A one-electron molecule with light nuclei, L = 1 with even parity: a moment bootstrap for the energy, and which identities to add

Particles 1, 2 and 3 move with masses 40, 40 and 1 and charges 1, 1 and −1, and their centre of mass is at rest. The distances of 1 and 2 from 3 are a and b, and from each other u. Throughout, ∇² stands for Σ∇ᵢ²/mᵢ and ∇f·∇g for Σ∇ᵢf·∇ᵢg/mᵢ, summed over the moving particles. E is the lowest level with orbital angular momentum 1 and even parity. In units with ħ = 1, in which the Coulomb energy of unit charges at unit distance is 1,
  H = −∇²/2 + V, with V = −1/a − 1/b + 1/u.
A large variational calculation gives E ≈ −0.12759 (computed), and the continuum for this symmetry starts at −5/41 (the symmetry rules out s orbitals). The task is to prove a lower bound without a basis set.

Use Hylleraas's coordinates s = a + b, t = a − b and u. Let p = ab, and let c = (a² + b² − u²)/(2ab) be the cosine of the angle at 3. So V = 1/u − s/p, and the configurations are |t| ≤ u ≤ s. The Cartesian coordinates x₁, y₁, x₂, y₂ are measured from 3. The lowest state with angular momentum 0 about the z axis is unique and has no nodes beyond those that its symmetry forces, so it is χ times a function of s, t and u that is even in t, where χ = x₁y₂ − y₁x₂. As ∇²χ = 0, ∇²(χf) = χΔf, where Δf = ∇²f + 2∇χ·∇f/χ. Then
  |∇s|² = 41/20 + 2c, |∇t|² = 41/20 − 2c, |∇u|² = 1/20, ∇s·∇t = 0, ∇s·∇u = s(1 − c)/(40u), ∇t·∇u = t(1 + c)/(40u), Δs = 41s/(10p), Δt = −41t/(10p), Δu = 1/(5u).

Let ψ be the lowest state, ⟨X⟩ the mean of X with weight |ψ|², and g = ∇ ln(ψ/χ). For any function f, ⟨f(H − E)⟩ = 0, which after integrating by parts reads
  ⟨f|g|²/2 + f(V − E) − Δf/4⟩ = 0.
For any vector field Y, integrating by parts gives
  ⟨Y·g + div Y/2⟩ = 0,
where div includes the weight |χ|², so that div(h∇v) = ∇h·∇v + hΔv. Here Y and ∇f must stay bounded near the charges, have no jumps, and grow at most like a power, so that no boundary term is left. The bootstrap keeps a few of these identities, forgets that they come from a wave function, and allows any probability distribution of the configuration and of g that satisfies them. The bound is the lowest energy of any allowed distribution. An identity that this distribution already satisfies can't improve it alone. One that it violates may not either, if other distributions tie with it. To prove a bound, add the identities with multipliers, so that f and Y become sums, and κ multiplies the virial theorem, ⟨|g|²/2 − V′/2⟩ = 0, where V′ is the derivative of V with respect to a dilation, which multiplies each term by its degree in length. Completing the square in g gives
  ⟨f(V − E) − κV′/2 − Δf/4 + div Y/2 − |Y|²/(2(f + κ))⟩ ≤ 0, provided that f ≥ 0 and f + κ ≥ 0.
So if the function in these brackets is nowhere negative with E₀ in place of E, then (E − E₀)⟨f⟩ ≥ 0, and E ≥ E₀. “Proved” means that this was verified rigorously for all configurations by Bernstein subdivision. Proved bounds are rounded down, and the gaps and their percentages come from the bounds and E as printed. Limits are for ε → 0⁺, and a vanishing probability can still add to a mean that is large there. The distributions are rounded, so they meet even the kept identities only to within about 3% of their terms.

Each round scans a list of 25 simple identities for single additions, taking each f with its matching Y. It also looks for groups, by adding all the identities up to some degree and, if they gain, dropping the least useful in turn. It sets aside additions that gain too little, are numerically doubtful, or would bring more than 8 new identities or 20 in all. Of the rest it keeps the one with the largest estimate of ln(old gap/new gap)/(n + 1), even if another has a better bound. Here n is the number of identities added, and the gap is to the computed E. Any other additions shown are picked afterwards, and only if their bounds are worse and don't nearly tie. The tests on the distributions also come afterwards, and play no part in the choice.

Start with (1) and (2):
  (1) f = 1: ⟨|g|²⟩/2 + ⟨1/u⟩ − ⟨s/p⟩ − E = 0.
  (2) Y = ∇s: ⟨∇s·g⟩ + 41⟨s/p⟩/20 = 0.
With f = 1 and Y = 0.49∇s, E ≥ −0.49 is proved, which leaves a gap of 0.36 to the computed E.
The allowed distribution with the lowest energy is about this one (computed), which no wave function has:
  probability 1 at s = 2/ε, t = 1/ε, u = 1/ε (both far away, in line on the same side of 3), with g = −0.49∇s
  probability 0.48ε at s = 10 + ε, t = 10, u = 10 (particle 2 at 3, in line on the same side of 3), with g = −0.49∇s

Round 1. Some of the candidate identities, tested on this distribution with E = −0.49:
  (3) f = u: ⟨u|g|²⟩/2 − ⟨1/u⟩/20 + 1 − ⟨su/p⟩ − E⟨u⟩ = 0.
    Here the left side tends to +∞.
  (4) Y = u∇s: ⟨u∇s·g⟩ + ⟨s(1 − c)/u⟩/80 + 41⟨su/p⟩/20 = 0.
    Here the left side tends to −∞.
  (5) Y = t∇t: ⟨t∇t·g⟩ + 41/40 − 41⟨t²/p⟩/20 − ⟨c⟩ = 0.
    Here the left side is 0 + 1.0 − 22.4 − 1.0 ≈ −22.4.
  (6) Y = ∇u: ⟨∇u·g⟩ + ⟨1/u⟩/10 = 0.
    Here the left side is 0 + 0 ≈ 0.00.
Adding identities to those kept so far would give (computed):
  (3), (4) and (5): E ≥ −0.14
  (6): no gain (meaning under about 1% of what is left to gain)
Keep (3), (4) and (5). Leaving one of them out would give, for example (computed):
  (3) and (5) alone: no gain
  (3) and (4) alone: no gain
With f = 1 + 1.2u and Y = (0.9 + 0.3u)∇s − 0.3t∇t, E ≥ −0.139 is proved, which leaves a gap of 0.011.
The allowed distribution with the lowest energy is about this one (computed), which no wave function has:
  probability 0.996 at s = 13, t = 5.9, u = 9.1 (73° apart as seen from 3), with g = −0.305∇s + 0.148∇t
  probability 0.004 at s = 6.6, t = 0, u = 5.4 (110° apart as seen from 3), with g = −0.337∇s
  probability 0.0078ε² at s = 1/ε² + 1/ε, t = 1/ε², u = 1/ε² + 1/ε (both far away, in line on opposite sides of 3), with g = −0.25∇s + 0.25∇t

Round 2. Some of the candidate identities, tested on this distribution with E = −0.139:
  (6) as above.
    Here the left side is −0.0047 + 0.0110 ≈ 0.0063.
  (7) Y = u∇u: ⟨u∇u·g⟩ + 1/8 = 0.
    Here the left side is −0.043 + 0.125 ≈ 0.082.
  (8) f = u²: ⟨u²|g|²⟩/2 − 1/8 + ⟨u⟩ − ⟨su²/p⟩ − E⟨u²⟩ = 0.
    Here the left side tends to +∞.
  (9) Y = u²∇s: ⟨u²∇s·g⟩ + ⟨s(1 − c)⟩/40 + 41⟨su²/p⟩/20 = 0.
    Here the left side tends to −∞.
  (10) Y = tu∇t: ⟨tu∇t·g⟩ + ⟨t²(1 + c)/u⟩/80 + 41⟨u⟩/40 − 41⟨t²u/p⟩/20 − ⟨uc⟩ = 0.
    Here the left side tends to +∞.
  (11) Y = t²∇s: ⟨t²∇s·g⟩ + 41⟨st²/p⟩/20 = 0.
    Here the left side tends to −∞.
  (12) f = t²: ⟨t²|g|²⟩/2 − 41/40 + ⟨t²/u⟩ + 41⟨t²/p⟩/20 + ⟨c⟩ − ⟨st²/p⟩ − E⟨t²⟩ = 0.
    Here the left side tends to +∞.
  (13) The virial theorem, from ⟨[H, G]⟩ = 0 for the generator G of dilations: ⟨|g|²⟩/2 + ⟨1/u⟩/2 − ⟨s/p⟩/2 = 0.
    Here the left side is 0.138 + 0.055 − 0.194 ≈ −0.001.
Adding identities to those kept so far would give (computed):
  (6): E ≥ −0.1384
  (13): no gain
  (6), (7), (8), (9), (10), (11) and (12): E ≥ −0.1313
Keep (6), (7), (8), (9), (10), (11) and (12). Leaving one of them out would give, for example (computed):
  (6), (7), (8), (9), (10) and (11) alone: E ≥ −0.1362
  (6), (7), (8), (9), (10) and (12) alone: E ≥ −0.1356
With f = 1 + 0.216u + 0.016t² + 0.00736u² and Y = (0.494 + 0.056u + 0.005t² + 0.0009u²)∇s + (−0.04t − 0.0055tu)∇t + (0.47u − 3.55)∇u, E ≥ −0.1315 is proved, which leaves a gap of 0.0039.
The allowed distribution with the lowest energy is about this one (computed), which no wave function has:
  probability 0.586 at s = 14.5, t = 6, u = 10.5 (82° apart as seen from 3), with g = −0.292∇s + 0.126∇t − 0.298∇u
  probability 0.33 at s = 10.1, t = 0, u = 6.4 (79° apart as seen from 3), with g = −0.331∇s + 0.202∇u
  probability 0.084 at s = 11.4, t = 7.6, u = 7.6 (in line on the same side of 3), with g = −0.316∇s + 0.156∇t − 0.0055∇u
  probability ε² at s = 2/ε, t = 1/ε, u = 1/ε (both far away, in line on the same side of 3), with g = −0.253∇s + 0.235∇t
  probability 0.39ε² at s = 1.5/ε, t = 1/ε, u = 1.5/ε (both far away, in line on opposite sides of 3), with g = −0.216∇s + 0.253∇t
  probability 0.26ε³ at s = 1/ε + ε, t = 1/ε, u = 1/ε (particle 2 at 3, particle 1 far away, in line on the same side of 3), with g = −0.253∇s + 0.235∇t

Round 3. Some of the candidate identities, tested on this distribution with E = −0.1315:
  (14) Y = s∇s: ⟨s∇s·g⟩ + 41/40 + 41⟨s²/p⟩/20 + ⟨c⟩ = 0.
    Here the left side is −9.79 + 1.03 + 9.74 + 0.24 ≈ 1.22.
  (15) f = s²: ⟨s²|g|²⟩/2 − 41/40 + ⟨s²/u⟩ − 41⟨s²/p⟩/20 − ⟨c⟩ − ⟨s³/p⟩ − E⟨s²⟩ = 0.
    Here the left side is 21.9 − 1.0 + 18.4 − 9.7 − 0.2 − 61.8 + 22.7 ≈ −9.7.
  (16) Y = s²∇s: ⟨s²∇s·g⟩ + 41⟨s⟩/20 + 41⟨s³/p⟩/20 + 2⟨sc⟩ = 0.
    Here the left side is −131 + 26 + 127 + 6 ≈ 28.
  (13) as above.
    Here the left side is 0.130 + 0.059 − 0.189 ≈ 0.000.
  (17) Y = t²∇u: ⟨t²∇u·g⟩ + ⟨t²(5 + c)/u⟩/40 = 0.
    Here the left side is −0.408 + 0.354 ≈ −0.054.
  (18) f = su: ⟨su|g|²⟩/2 + ⟨s(c − 5)/u⟩/80 + ⟨s⟩ − 41⟨su/p⟩/40 − ⟨s²u/p⟩ − E⟨su⟩ = 0.
    Here the left side is 15.2 − 0.09 + 12.8 − 3.4 − 43.3 + 15.9 ≈ −2.9.
  (19) Y = su∇s: ⟨su∇s·g⟩ + ⟨s²(1 − c)/u⟩/80 + 41⟨u⟩/40 + 41⟨s²u/p⟩/20 + ⟨uc⟩ = 0.
    Here the left side is −90.4 + 0.2 + 9.1 + 88.7 + 2.0 ≈ 9.6.
Adding identities to those kept so far would give (computed):
  (15) and (16): no gain
  (13): no gain
  (17): no gain
  (18) and (19): no gain
  (14), (15) and (18): E ≥ −0.1291
Keep (14), (15) and (18). Leaving one of them out would give, for example (computed):
  (14) and (15) alone: E ≥ −0.1296
  (15) and (18) alone: E ≥ −0.1304
With f = 1 + 0.2495u + 0.0015s² − 0.004su + 0.018t² + 0.0127u² and Y = (0.4936 + 0.0113s + 0.0508u + 0.0053t² + 0.00173u²)∇s + (−0.041t − 0.0068tu)∇t + (0.5u − 3.9)∇u, E ≥ −0.12915 is proved, which leaves a gap of 0.0016.
One more round was tried, but did not end in a better proved bound.

With 15 identities, the gap is 0.43% of the first one, and 28% of the binding energy.